First stop band of a dielectric stack of four layers

An infinite stack of period 1 has thicknesses d = 0.1, 0.1, 0.1 and 0.7 and permittivities ε = 1, 16, 9 and 16. Let ν be the period over the vacuum wavelength, and λ = (2πν)². At normal incidence −(p u′)′ = λ w u, with p = 1 and w = ε. Bound the edges ν₁ and ν₂ of the first gap.

Bounds are rounded outwards (lower ones down, upper ones up). Percentages come from the printed numbers, and those after “at least” are rounded down.

The edges are the two lowest antiperiodic eigenvalues λⱼ = 1/xⱼ, and by Hadamard's theorem the period's transfer matrix has (2 + tr T)/4 = Π(1 − λxⱼ). A layer with r = d/p, m = wd and φ² = λrm multiplies (u, pu′) by [[cos φ, r sin φ/φ], [−λm sin φ/φ, cos φ]]. The running product T is a power series with exact rational coefficients, shown here cut short and rounded:

through layer | r | m | T₁₁ | T₁₂ | T₂₁ | T₂₂
1 | 0.1 | 0.1 | 1 − 0.005λ + 4.1667×10⁻⁶λ² | 0.1 − 0.00016667λ | −0.1λ + 0.00016667λ² | 1 − 0.005λ + 4.1667×10⁻⁶λ²
2 | 0.1 | 1.6 | 1 − 0.095λ + 0.0017542λ² | 0.2 − 0.011333λ | −1.7λ + 0.058833λ² | 1 − 0.245λ + 0.0060042λ²
3 | 0.1 | 0.9 | 1 − 0.31λ + 0.0148λ² | 0.3 − 0.046333λ | −2.6λ + 0.23433λ² | 1 − 0.47λ + 0.030267λ²
4 | 0.7 | 11.2 | 1 − 6.05λ + 6.3332λ² | 1 − 2.466λ | −13.8λ + 28.533λ² | 1 − 7.75λ + 9.3431λ²

The full, unrounded product has
(2 + tr T)/4 ≈ 1 − 3.45 λ + 3.919075 λ² − 1.770864 λ³ + 0.4263829 λ⁴ − 0.06354227 λ⁵ + …

The xⱼ are the Green's operator's eigenvalues, all positive, and Newton's identities give its traces sₙ = Σ xⱼⁿ:
s₁ = Σr Σm/4 = 1×13.8/4 = 3.45
s₂ ≈ 3.45 s₁ − 3.919075 × 2 ≈ 4.064350
s₃ ≈ 3.45 s₂ − 3.919075 s₁ + 1.770864 × 3 ≈ 5.813791
s₄ ≈ 3.45 s₃ − 3.919075 s₂ + 1.770864 s₁ − 0.4263829 × 4 ≈ 8.533036
s₅ ≈ 3.45 s₄ − 3.919075 s₃ + 1.770864 s₂ − 0.4263829 s₁ + 0.06354227 × 5 ≈ 12.69839

Since x₁ ≤ s₁, ν₁ ≥ 0.0856 (Lyapunov, Krein). The ratio sₙ/sₙ₋₁ bounds x₁ from below, being a weighted mean of the xⱼ. Likewise the roots of (s₃ − xs₂)(s₅ − xs₄) = (s₄ − xs₃)² are Ritz values, and bound x₁ and x₂ from below. From these s₂ to s₅, x² − 2.27155x + 1.14982 ≈ 0, so x₁ ≥ 1.5101 and x₂ ≥ 0.761. Each leaves less of s₅ for the other: x₁⁵ + x₂⁵ ≤ s₅, with x₂ ≤ x₁, gives x₁ ≤ 1.6558 and x₂ ≤ 1.38. The exact traces confirm all four. Without rounding, in terms of ν = 1/(2π√x), and ending at other traces, against a true gap of about 0.01726 (uncertified, from the roots of 2 + tr T):

last trace | ν₁ | ν₂ | share of the gap proved
1 | ≥ 0.0856 | ≥ 0.121 | none
2 | [0.112, 0.147] | ≥ 0.133 | none
3 | [0.118, 0.134] | ≥ 0.133 | none
4 | [0.1217, 0.1312] | [0.134, 0.388] | 16.2%
5 | [0.1236, 0.1296] | [0.135, 0.183] | 31.3%
6 | [0.1258, 0.1274] | [0.1403, 0.1483] | 74.7%
7 | [0.12642, 0.12660] | [0.1431, 0.1444] | 95.6%
8 | [0.126497, 0.126515] | [0.14368, 0.14384] | 99.4%
9 | [0.1265044, 0.1265062] | [0.143756, 0.143776] | 99.9%

Nine traces take 14 ms and forbid 0.1265062 < ν < 0.143756, a band 13% as wide as its central frequency. By their upper bounds, the two edges supply at least 45% and 35% of s₁, and 68% and 31% of s₃. The travel time is Σ√(rm) ≈ 0.100 + 0.400 + 0.300 + 2.80, so Bragg's condition gives ν ≈ 0.139, inside the gap.